Bazley against Temple for masses 3/2, 1 and 20 and charges −3/4, −1 and 6

In the 3D continuum (ħ = 1), three particles with masses 3/2, 1 and 20 and charges −3/4, −1 and 6 have
H = p₁²/3 + p₂²/2 + p₃²/40 + 3/(4r₁₂) − 9/(2r₁₃) − 6/r₂₃.
E is the bottom of the spectrum at zero total momentum.

Final and intermediate bounds are rounded outwards (lower ones down, upper ones up), with the masses around a fixed centre rounded up. Gaps come from the printed bounds.

1. Bazley's projection. Since p₃² = (p₁ + p₂)² = p₁²/10 − p₂²/9 + (10/9)(0.9p₁ + p₂)², the kinetic energy is at least that of masses 1.49 and 1.01 around a fixed centre. Without 3/(4r₁₂) the ground state is exp(−6.705r₁₃ − 6.06r₂₃), at −15.08625 − 18.18 = −33.26625, and the next level is 11.3146875 higher. That alone gives E ≥ −33.267. The bare ground state has ⟨r₁₂⟩ = 3/13.41 + 3/12.12 − (3·6.705² + 7·6.705·6.06 + 3·6.06²)/(2·12.765³) ≤ 0.3440, so by Cauchy–Schwarz 3/(4r₁₂) is at least (3/4)/0.3440 times its projector. That lifts this one state and leaves the next level where it is.
E ≥ −33.26625 + min((3/4)/0.3440, 11.3146875) ≥ −31.087. It also shows that H's second level is at least −21.952.

2. Unscreened exponents. For ψ = exp(−6.28r₁₃ − 5.71r₂₃),
Hψ/ψ = −7499819/240000 + 1/(1500r₁₃) − 0.0045/r₂₃ + 3/(4r₁₂) − 1.79294·cos θ, with θ the angle at 3.
1/r₁₃ has mean and standard deviation 6.28, and 1/r₂₃ has 5.71; cos θ has mean 0 and variance 1/3. These are independent. Particle 2's cloud has the potential 1/r − (5.71 + 1/r)e^(−11.42r), and ⟨1/r₁₂²⟩ = ∫k dk/((1 + k²/157.7536)(1 + k²/130.4164))².
⟨1/r₁₂⟩ = 6.28·5.71·(6.28² + 3·6.28·5.71 + 5.71²)/11.99³ ≈ 3.73672
⟨1/r₁₂²⟩ = 2·35.8588²·72.0425/6.8343² − 8·35.8588⁴·ln(6.28/5.71)/6.8343³ ≈ 23.8411, so Var(1/r₁₂) ≈ 9.8780
⟨1/(r₁₂r₁₃)⟩ = 6.28²·5.71·17.7/11.99² ≈ 27.7262, so their covariance is about 4.2596
⟨1/(r₁₂r₂₃)⟩ = 5.71²·6.28·18.27/11.99² ≈ 26.0215, so their covariance is about 4.6848
⟨cos θ/r₁₂⟩ = 35.8588²/11.99³ ≈ 0.74599
H's mean is −7499819/240000 + (1/1500)·6.28 − 0.0045·5.71 + (3/4)·3.73672, between −28.469 and −28.468, so E ≤ −28.468. Its variance, about ((1/1500)·6.28)² + (0.0045·5.71)² + 1.79294²/3 + (9/16)·9.8780 + 0.001·4.2596 − 0.00675·4.6848 − 2.68941·0.74599, is at most 4.595.
Temple's inequality, mean − variance/(second level − mean), gives E ≥ −28.469 − 4.595/(28.468 − 21.952) ≥ −29.175.

3. Screened exponents. For ψ = exp(−6r₁₃ − 5.5r₂₃),
Hψ/ψ = −28.78125 − 0.2/r₁₃ − 0.225/r₂₃ + 3/(4r₁₂) − 1.65·cos θ.
1/r₁₃ has mean and standard deviation 6, and 1/r₂₃ has 5.5.
⟨1/r₁₂⟩ = 6·5.5·(6² + 3·6·5.5 + 5.5²)/11.5³ ≈ 3.58560
⟨1/r₁₂²⟩ = 2·33²·66.25/5.75² − 8·33⁴·ln(6/5.5)/5.75³ ≈ 21.9501, so Var(1/r₁₂) ≈ 9.0936
⟨1/(r₁₂r₁₃)⟩ = 6²·5.5·17/11.5² ≈ 25.4518, so their covariance is about 3.9382
⟨1/(r₁₂r₂₃)⟩ = 5.5²·6·17.5/11.5² ≈ 24.0170, so their covariance is about 4.2962
⟨cos θ/r₁₂⟩ = 33²/11.5³ ≈ 0.71604
H's mean is −28.78125 − 0.2·6 − 0.225·5.5 + (3/4)·3.58560, between −28.530 and −28.529, so E ≤ −28.529. Its variance, about (0.2·6)² + (0.225·5.5)² + 1.65²/3 + (9/16)·9.0936 − 0.3·3.9382 − 0.3375·4.2962 − 2.475·0.71604, is at most 4.591.
Temple's inequality gives E ≥ −28.530 − 4.591/(28.529 − 21.952) ≥ −29.229.

4. Retuned exponents, aimed at Temple's bound. For ψ = exp(−6.2r₁₃ − 5.6r₂₃),
Hψ/ψ = −18143/600 − 17/(300r₁₃) − 0.12/r₂₃ + 3/(4r₁₂) − 1.736·cos θ.
1/r₁₃ has mean and standard deviation 6.2, and 1/r₂₃ has 5.6.
⟨1/r₁₂⟩ = 6.2·5.6·(6.2² + 3·6.2·5.6 + 5.6²)/11.8³ ≈ 3.676064
⟨1/r₁₂²⟩ = 2·34.72²·69.8/7.08² − 8·34.72⁴·ln(6.2/5.6)/7.08³ ≈ 23.07488, so Var(1/r₁₂) ≈ 9.5614
⟨1/(r₁₂r₁₃)⟩ = 6.2²·5.6·17.4/11.8² ≈ 26.90027, so their covariance is about 4.1087
⟨1/(r₁₂r₂₃)⟩ = 5.6²·6.2·18/11.8² ≈ 25.13485, so their covariance is about 4.5489
⟨cos θ/r₁₂⟩ = 34.72²/11.8³ ≈ 0.73369
H's mean is −18143/600 − (17/300)·6.2 − 0.12·5.6 + (3/4)·3.676064, between −28.505 and −28.504, so E ≤ −28.504. Its variance, about ((17/300)·6.2)² + (0.12·5.6)² + 1.736²/3 + (9/16)·9.5614 − 0.085·4.1087 − 0.18·4.5489 − 2.604·0.73369, is at most 3.880.
Temple's inequality gives E ≥ −28.505 − 3.880/(28.504 − 21.952) ≥ −29.098.

Result: −29.098 ≤ E ≤ −28.529. Relative to the trial state's total binding, 28.529, the gaps are 16.6% (no repulsion), 9.0% (Bazley), 2.3% (Temple, unscreened exponents), 2.5% (Temple, screened exponents) and 2.0% (Temple, retuned exponents). A large basis gives −28.556 (uncertified), 0.542 above the lower bound and 0.027 below the upper. By Eckart's inequality, the ground state's weight in exp(−6r₁₃ − 5.5r₂₃) is at least (28.529 − 21.952)/(29.098 − 21.952) ≥ 0.920.

Second case. Three particles with masses 3/2, 1 and 20 and charges −3/2, −1 and 6 have
H = p₁²/3 + p₂²/2 + p₃²/40 + 3/(2r₁₂) − 9/r₁₃ − 6/r₂₃.

1. Bazley's projection. Since p₃² = (p₁ + p₂)² = p₁²/2 − p₂² + 2((1/2)p₁ + p₂)², the kinetic energy is at least that of masses 1.45 and 1.06 around a fixed centre. Without 3/(2r₁₂) the ground state is exp(−13.05r₁₃ − 6.36r₂₃), at −58.725 − 19.08 = −77.805, and the next level is 14.31 higher. That alone gives E ≥ −77.805. The bare ground state has ⟨r₁₂⟩ = 3/26.1 + 3/12.72 − (3·13.05² + 7·13.05·6.36 + 3·6.36²)/(2·19.41³) ≤ 0.2679, so by Cauchy–Schwarz 3/(2r₁₂) is at least (3/2)/0.2679 times its projector.
E ≥ −77.805 + min((3/2)/0.2679, 14.31) ≥ −72.206. It also shows that H's second level is at least −63.495.

2. Unscreened exponents. For ψ = exp(−12.6r₁₃ − 5.71r₂₃),
Hψ/ψ = −74.0061525 + 0.03/r₁₃ − 0.0045/r₂₃ + 3/(2r₁₂) − 3.5973·cos θ, with θ the angle at 3.
1/r₁₃ has mean and standard deviation 12.6, and 1/r₂₃ has 5.71; cos θ has mean 0 and variance 1/3. These are independent. Particle 2's cloud has the potential 1/r − (5.71 + 1/r)e^(−11.42r), and ⟨1/r₁₂²⟩ = ∫k dk/((1 + k²/635.04)(1 + k²/130.4164))².
⟨1/r₁₂⟩ = 12.6·5.71·(12.6² + 3·12.6·5.71 + 5.71²)/18.31³ ≈ 4.77256
⟨1/r₁₂²⟩ = 2·71.946²·191.3641/126.1559² − 8·71.946⁴·ln(12.6/5.71)/126.1559³ ≈ 39.9815, so Var(1/r₁₂) ≈ 17.204
⟨1/(r₁₂r₁₃)⟩ = 12.6²·5.71·24.02/18.31² ≈ 64.9492, so their covariance is about 4.8149
⟨1/(r₁₂r₂₃)⟩ = 5.71²·12.6·30.91/18.31² ≈ 37.8761, so their covariance is about 10.625
⟨cos θ/r₁₂⟩ = 71.946²/18.31³ ≈ 0.84323
H's mean is −74.0061525 + 0.03·12.6 − 0.0045·5.71 + (3/2)·4.77256, between −66.496 and −66.495, so E ≤ −66.495. Its variance, about (0.03·12.6)² + (0.0045·5.71)² + 3.5973²/3 + (9/4)·17.204 + 0.09·4.8149 − 0.0135·10.625 − 10.7919·0.84323, is at most 34.36.
Temple's inequality, mean − variance/(second level − mean), gives E ≥ −66.496 − 34.36/(66.495 − 63.495) = −29231/375 ≥ −77.950.

3. Screened exponents. For ψ = exp(−12.4r₁₃ − 4.7r₂₃),
Hψ/ψ = −160067/2400 − 17/(150r₁₃) − 1.065/r₂₃ + 3/(2r₁₂) − 2.914·cos θ.
1/r₁₃ has mean and standard deviation 12.4, and 1/r₂₃ has 4.7.
⟨1/r₁₂⟩ = 12.4·4.7·(12.4² + 3·12.4·4.7 + 4.7²)/17.1³ ≈ 4.087470
⟨1/r₁₂²⟩ = 2·58.28²·175.85/131.67² − 8·58.28⁴·ln(12.4/4.7)/131.67³ ≈ 29.68008, so Var(1/r₁₂) ≈ 12.973
⟨1/(r₁₂r₁₃)⟩ = 12.4²·4.7·21.8/17.1² ≈ 53.87726, so their covariance is about 3.1926
⟨1/(r₁₂r₂₃)⟩ = 4.7²·12.4·29.5/17.1² ≈ 27.63422, so their covariance is about 8.4231
⟨cos θ/r₁₂⟩ = 58.28²/17.1³ ≈ 0.67928
H's mean is −160067/2400 − (17/150)·12.4 − 1.065·4.7 + (3/2)·4.087470, between −66.975 and −66.974, so E ≤ −66.974. Its variance, about ((17/150)·12.4)² + (1.065·4.7)² + 2.914²/3 + (9/4)·12.973 − 0.34·3.1926 − 3.195·8.4231 − 8.742·0.67928, is at most 25.12.
Temple's inequality gives E ≥ −66.975 − 25.12/(66.974 − 63.495) ≥ −74.196.

4. Retuned exponents, aimed at Temple's bound. For ψ = exp(−12.5r₁₃ − 5r₂₃),
Hψ/ψ = −6635/96 − 1/(24r₁₃) − 0.75/r₂₃ + 3/(2r₁₂) − 3.125·cos θ.
1/r₁₃ has mean and standard deviation 12.5, and 1/r₂₃ has 5.
⟨1/r₁₂⟩ = 12.5·5·(12.5² + 3·12.5·5 + 5²)/17.5³ ≈ 4.300292
⟨1/r₁₂²⟩ = 2·62.5²·181.25/131.25² − 8·62.5⁴·ln(12.5/5)/131.25³ ≈ 32.72915, so Var(1/r₁₂) ≈ 14.237
⟨1/(r₁₂r₁₃)⟩ = 12.5²·5·22.5/17.5² ≈ 57.39796, so their covariance is about 3.6443
⟨1/(r₁₂r₂₃)⟩ = 5²·12.5·30/17.5² ≈ 30.61224, so their covariance is about 9.1108
⟨cos θ/r₁₂⟩ = 62.5²/17.5³ ≈ 0.72886
H's mean is −6635/96 − (1/24)·12.5 − 0.75·5 + (3/2)·4.300292, between −66.935 and −66.934, so E ≤ −66.934. Its variance, about ((1/24)·12.5)² + (0.75·5)² + 3.125²/3 + (9/4)·14.237 − 0.125·3.6443 − 2.25·9.1108 − 9.375·0.72886, is at most 21.84.
Temple's inequality gives E ≥ −66.935 − 21.84/(66.934 − 63.495) ≥ −73.286.

Result: −72.206 ≤ E ≤ −66.974. Relative to the trial state's total binding, 66.974, the gaps are 16.2% (no repulsion), 7.8% (Bazley), 16.4% (Temple, unscreened exponents), 10.8% (Temple, screened exponents) and 9.4% (Temple, retuned exponents). A large basis gives −67.033 (uncertified). By Eckart's inequality, the ground state's weight in exp(−12.4r₁₃ − 4.7r₂₃) is at least (66.974 − 63.495)/(72.206 − 63.495) ≥ 0.39.